How small can U⁷⁴⁺ be?

U⁷⁴⁺ (argon-like uranium) has 18 electrons and a fixed nucleus, with H = Σᵢ(−½∇ᵢ² − 92/rᵢ) + W (continuum, nonrelativistic, atomic units), where W sums 1/rᵢⱼ over 153 pairs. What do bounds on energies prove about ⟨Σrᵢ⟩, ⟨Σrᵢ²⟩ and ⟨Σ1/rᵢ²⟩ in an exact ground state, of energy E?

Bounds are rounded outwards (lower ones down, upper ones up), as are the two percentages that pin ⟨Σ1/rᵢ²⟩. The gap and percentages come from the printed numbers.

The Hartree–Fock determinant [Ne] 3s² 3p⁶ ¹S gives E ≤ −19091. So for an observable A and any number t, a lower bound L on H + tA gives, in the ground state, t⟨A⟩ ≥ L − E ≥ L + 19091. Smearing the 18 electrons to Gaussians of width s lowers their repulsion, and their difference from a screening charge (charges q shaped like exp(−r²/a²)) has a positive Coulomb energy. Dropping that square gives Onsager's inequality W ≥ Σᵢu(rᵢ) − D, with u(r) = maxₛ[Σq erf(r/√(a² + s²))/r − 1/(√(2π)s)] and D = ΣΣqq′/√(π(a² + a′²)). That leaves independent electrons, whose lowest levels we add up. At t = 0, (q, a) = (1.8, 0.016), (6.8, 0.047), (9.4, 0.14) gives D ≤ 1627.14 (the unrounded sum of self-energies near 80.8, 392, 252 and cross terms near 278, 135, 488). At a few radii, with one term for each Gaussian and the smeared electron's self-energy last, adding the terms as rounded:

r | best s | u(r) | screened charge 92 − ru
0.01 | 0.011 | 96 + 157 + 75 − 36 = 292 | 89.1
0.02 | 0.014 | 73 + 148 + 75 − 28 = 268 | 86.6
0.05 | 0.024 | 35.5 + 111.5 + 71.7 − 16.6 = 202.1 | 81.9
0.1 | 0.043 | 18.0 + 66.2 + 62.6 − 9.3 = 137.5 | 78.3
0.2 | 0.084 | 9.0 + 33.9 + 43.1 − 4.7 = 81.3 | 75.7

Lower bounds on the filled levels of −½∇² − 92/r + u are 1s² −3955.76, 2s² −875.54, 2p⁶ −859.07, 3s² −358.69, 3p⁶ −351.97, so E ≥ −17646.22 − 1627.14 ≥ −19274. That gap, 183 or 0.96% of the upper bound's size, gets divided by t, so t can't be small, while a large t distorts the atom.

The virial theorem puts the kinetic energy at T ≤ 19274. Hardy's inequality gives ⟨Σ1/rᵢ²⟩ ≤ 8T ≤ 154192. Filling oscillator shells, 2 × 1.5 + 6 × 2.5 + 10 × 3.5 = 53, gives ⟨Σrᵢ²⟩ ≥ 53²/2T ≥ 0.072. Filling hydrogenic ones gives ⟨Σ1/rᵢ⟩ ≤ 2√((2/2 + 8/8 + 8/18)T) ≤ 435, so ⟨Σrᵢ⟩ ≥ 18²/435 ≥ 0.74. Adding tA to the one-electron potential, and refitting the screening, gives, around the best t:

A | t | L | ⟨A⟩
Σ1/rᵢ² | −0.015 | −19973 | ≤ 58800
Σ1/rᵢ² | −0.03 | −20784 | ≤ 56434
Σ1/rᵢ² | −0.07 | −23863 | ≤ 68172
Σ1/rᵢ² | 0.015 | −18660 | ≥ 28733
Σ1/rᵢ² | 0.03 | −18114 | ≥ 32566
Σ1/rᵢ² | 0.07 | −16915 | ≥ 31085
Σrᵢ | 500 | −18438 | ≥ 1.30
Σrᵢ | 1000 | −17711 | ≥ 1.38
Σrᵢ | 2000 | −16366 | ≥ 1.36
Σrᵢ² | 2000 | −18827 | ≥ 0.132
Σrᵢ² | 5000 | −18377 | ≥ 0.142
Σrᵢ² | 10000 | −17726 | ≥ 0.136

With the term 5000r², (q, a) = (1.7, 0.016), (7.1, 0.052), (9.1, 0.1) gives D ≤ 1858.69 and, per electron, the lower bounds 1s² −3939.35, 2s² −833.39, 2p⁶ −823.25, 3d⁸ −254.13, so H + tA ≥ −16518.02 − 1858.69 ≥ −18377. Hence ⟨Σrᵢ²⟩ ≥ (−18377 + 19091)/5000 ≥ 0.142. Compared with t = 0, this filling has 8 more in 3d, with 2 fewer in 3s and 6 fewer in 3p.

With the term 1000r, (q, a) = (1.9, 0.017), (6.8, 0.052), (9.2, 0.1) gives D ≤ 1864.37 and, per electron, the lower bounds 1s² −3923.03, 2s² −792.57, 2p⁶ −785.85, 3d⁸ −212.44, so H + tA ≥ −15845.82 − 1864.37 ≥ −17711. Hence ⟨Σrᵢ⟩ ≥ (−17711 + 19091)/1000 ≥ 1.38.

The term −0.03/r² lowers the effective l of s states to √(¼ − 0.06) − ½ = −0.064. Then (q, a) = (1.9, 0.015), (6.4, 0.045), (9.6, 0.13) gives D ≤ 1692.46 and, per electron, the lower bounds 1s² −4540.04, 2s² −937.71, 2p⁶ −874.86, 3s² −374.99, 3p⁶ −356.03, so H + tA ≥ −19090.82 − 1692.46 ≥ −20784. Hence ⟨Σ1/rᵢ²⟩ ≤ (−20784 + 19091)/(−0.03) ≤ 56434.

For comparison, per electron in the determinant's (not canonical) orbitals:

subshell | ⟨1/r²⟩ | ⟨r⟩ | ⟨r²⟩
1s | 16760 | 0.0164 | 0.000361
2s | 1938 | 0.0680 | 0.00541
2p | 644 | 0.0574 | 0.00397
3s | 518 | 0.160 | 0.0291
3p | 172 | 0.151 | 0.0262
sum over all 18 | 43328 | 1.74 | 0.251

So ⟨Σ1/rᵢ²⟩, of which 1s supplies 77%, is pinned between 75% and 131% of the determinant's value. The bound on ⟨Σrᵢ⟩ reaches 79% (from T alone, 43%), and that on ⟨Σrᵢ²⟩, of which 3p supplies 63%, reaches 57% (from T alone, 29%). Neither gets an upper bound, since for t < 0 the energy is unbounded below.